Solvable potentials from below for a quartic single well

(a) A particle on the line has H = −d²/dx² + V with V = 4x⁴ − x³/4 + x/2 (ħ²/2m = 1). E₀ < E₁ < … are its levels. Bound the first levels from below, each by its own solvable potential, and enclose the spacing E₁ − E₀.
(b) As in (a), with V = 4x⁴ − x³/4 + 4x.

Bounds are rounded outwards (lower ones down, upper ones up). Percentages and bounds on E₁ − E₀ come from the rounded numbers as printed.

(a) By the min–max principle, V ≥ V₀ + C everywhere puts each level at least C above the matching level of V₀. The best V₀ can differ for each n.

Level n = 0. The harmonic potential V₀ = 64x²/25 + 64x/125 has levels eₙ = (8/5)(2n + 1) − 16/625. Since
  V − V₀ + 99/200 = 4x⁴ − x³/4 − 64x²/25 − 3x/250 + 99/200 = (x − 3/5)²[4(x + 91/160)² + 519/6400] + 17x²/200 ≥ 0
min–max gives E₀ ≥ 984/625 − 99/200 = 5397/5000.

Level n = 1. The harmonic potential V₀ = 25x²/4 + 5x/16 has levels eₙ = (5/2)(2n + 1) − 1/256. Since
  V − V₀ + 123/50 = 4x⁴ − x³/4 − 25x²/4 + 3x/16 + 123/50 = (x − 9/10)²[4(x + 139/160)² + 1/44800] + (3/2800)(x − 37/10)² ≥ 0
min–max gives E₁ ≥ 1919/256 − 123/50 = 32231/6400.

Level n = 2. The harmonic potential V₀ = 25x²/4 + 5x/16 has levels eₙ = (5/2)(2n + 1) − 1/256. Since
  V − V₀ + 13/5 = 4x⁴ − x³/4 − 25x²/4 + 3x/16 + 13/5 = 4(x² − x/32 − 4/5)² + (1/1024)(x − 32/5)² + 743x²/5120 ≥ 0
min–max gives E₂ ≥ 3199/256 − 13/5 = 12667/1280.

Upper bounds. The eigenvalues of H on any two-dimensional subspace, its Ritz values, lie above E₀ and E₁ in turn. Take φ = e^(−4x²/3) and the orthogonal χ = xφ. Matrix elements are taken as (g, Hh) = ∫(g′h′ + Vgh). Averaging over the normalized φ², x is Gaussian with mean 0 and variance 3/16, so ⟨x⟩ = 0, ⟨x²⟩ = 3/16, ⟨x³⟩ = 0, ⟨x⁴⟩ = 27/256, ⟨x⁵⟩ = 0 and ⟨x⁶⟩ = 405/4096. Then
  (φ, Hφ) = ⟨4x⁴ − x³/4 + 64x²/9 + x/2⟩ = 27/64 + 4/3 = 337/192
  (φ, Hχ) = ⟨4x⁵ − x⁴/4 + 64x³/9 + x²/2 − 8x/3⟩ = −27/1024 + 3/32 = 69/1024
  (χ, Hχ) = ⟨4x⁶ − x⁵/4 + 64x⁴/9 + x³/2 − 16x²/3 + 1⟩ = 405/1024 + 3/4 − 1 + 1 = 1173/1024
  ‖χ‖² = ⟨x²⟩ = 3/16
The Ritz values solve (E − 337/192)(E − 391/64) = 1587/65536, so E₀ ≤ 755/192 − √((209/96)² + 1587/65536) < 1.75 and E₁ ≤ 755/192 + √((209/96)² + 1587/65536) < 6.12.

So 1.07 ≤ E₀ ≤ 1.75 and 5.03 ≤ E₁ ≤ 6.12, which gives 3.28 ≤ E₁ − E₀ ≤ 5.05. Numerically (not certified) the levels are 1.677, 6.035 and 11.836, so the lower bounds 1.07, 5.03 and 9.89 miss by 14%, 23% and 45% of the first spacing.

(b) Level n = 0. The harmonic potential V₀ = 121x²/25 + 484x/125 has levels eₙ = (11/5)(2n + 1) − 484/625. Since
  V − V₀ + 8/5 = 4x⁴ − x³/4 − 121x²/25 + 16x/125 + 8/5 = (x − 4/5)²[4(x + 123/160)² + 359/6400] + (1/50)(x + 8/5)² ≥ 0
min–max gives E₀ ≥ 891/625 − 8/5 = −109/625.

Level n = 1. With the same comparison to V₀ = 121x²/25 + 484x/125, min–max gives E₁ ≥ 3641/625 − 8/5 = 2641/625.

Level n = 2. The harmonic potential V₀ = 121x²/16 + 121x/32 has levels eₙ = (11/4)(2n + 1) − 121/256. Since
  V − V₀ + 241/64 = 4x⁴ − x³/4 − 121x²/16 + 7x/32 + 241/64 = (x − 1)²[4(x + 31/32)² + 3/256] + 11x²/64 ≥ 0
min–max gives E₂ ≥ 3399/256 − 241/64 = 2435/256.

Upper bounds. Take φ = e^(−3(x + 1/4)²/2) and the orthogonal χ = (x + 1/4)φ. Averaging over the normalized φ², x is Gaussian with mean −1/4 and variance 1/6, so ⟨x⟩ = −1/4, ⟨x²⟩ = 11/48, ⟨x³⟩ = −9/64, ⟨x⁴⟩ = 115/768, ⟨x⁵⟩ = −403/3072 and ⟨x⁶⟩ = 5809/36864. Then
  (φ, Hφ) = ⟨4x⁴ − x³/4 + 9x² + 17x/2 + 9/16⟩ = 115/192 + 9/256 + 33/16 − 17/8 + 9/16 = 871/768
  (φ, Hχ) = ⟨4x⁵ + 3x⁴/4 + 143x³/16 + 43x²/4 − 5x/16 − 39/64⟩ = −403/768 + 115/1024 − 1287/1024 + 473/192 + 5/64 − 39/64 = 101/384
  (χ, Hχ) = ⟨4x⁶ + 7x⁵/4 + 73x⁴/8 + 831x³/64 − 5x²/8 − 35x/16 + 169/256⟩ = 5809/9216 − 2821/12288 + 8395/6144 − 7479/4096 − 55/384 + 35/64 + 169/256 = 4631/4608
  ‖χ‖² = ⟨x² + x/2 + 1/16⟩ = 11/48 − 1/8 + 1/16 = 1/6
The Ritz values solve (E − 871/768)(E − 4631/768) = 10201/24576, so E₀ ≤ 917/256 − √((235/96)² + 10201/24576) < 1.1 and E₁ ≤ 917/256 + √((235/96)² + 10201/24576) < 6.2.

So −0.2 ≤ E₀ ≤ 1.1 and 4.2 ≤ E₁ ≤ 6.2, which gives 3.1 ≤ E₁ − E₀ ≤ 6.4. Numerically (not certified) the levels are 0.95, 5.95 and 11.76, so the lower bounds −0.2, 4.2 and 9.5 miss by 23%, 35% and 45% of the first spacing.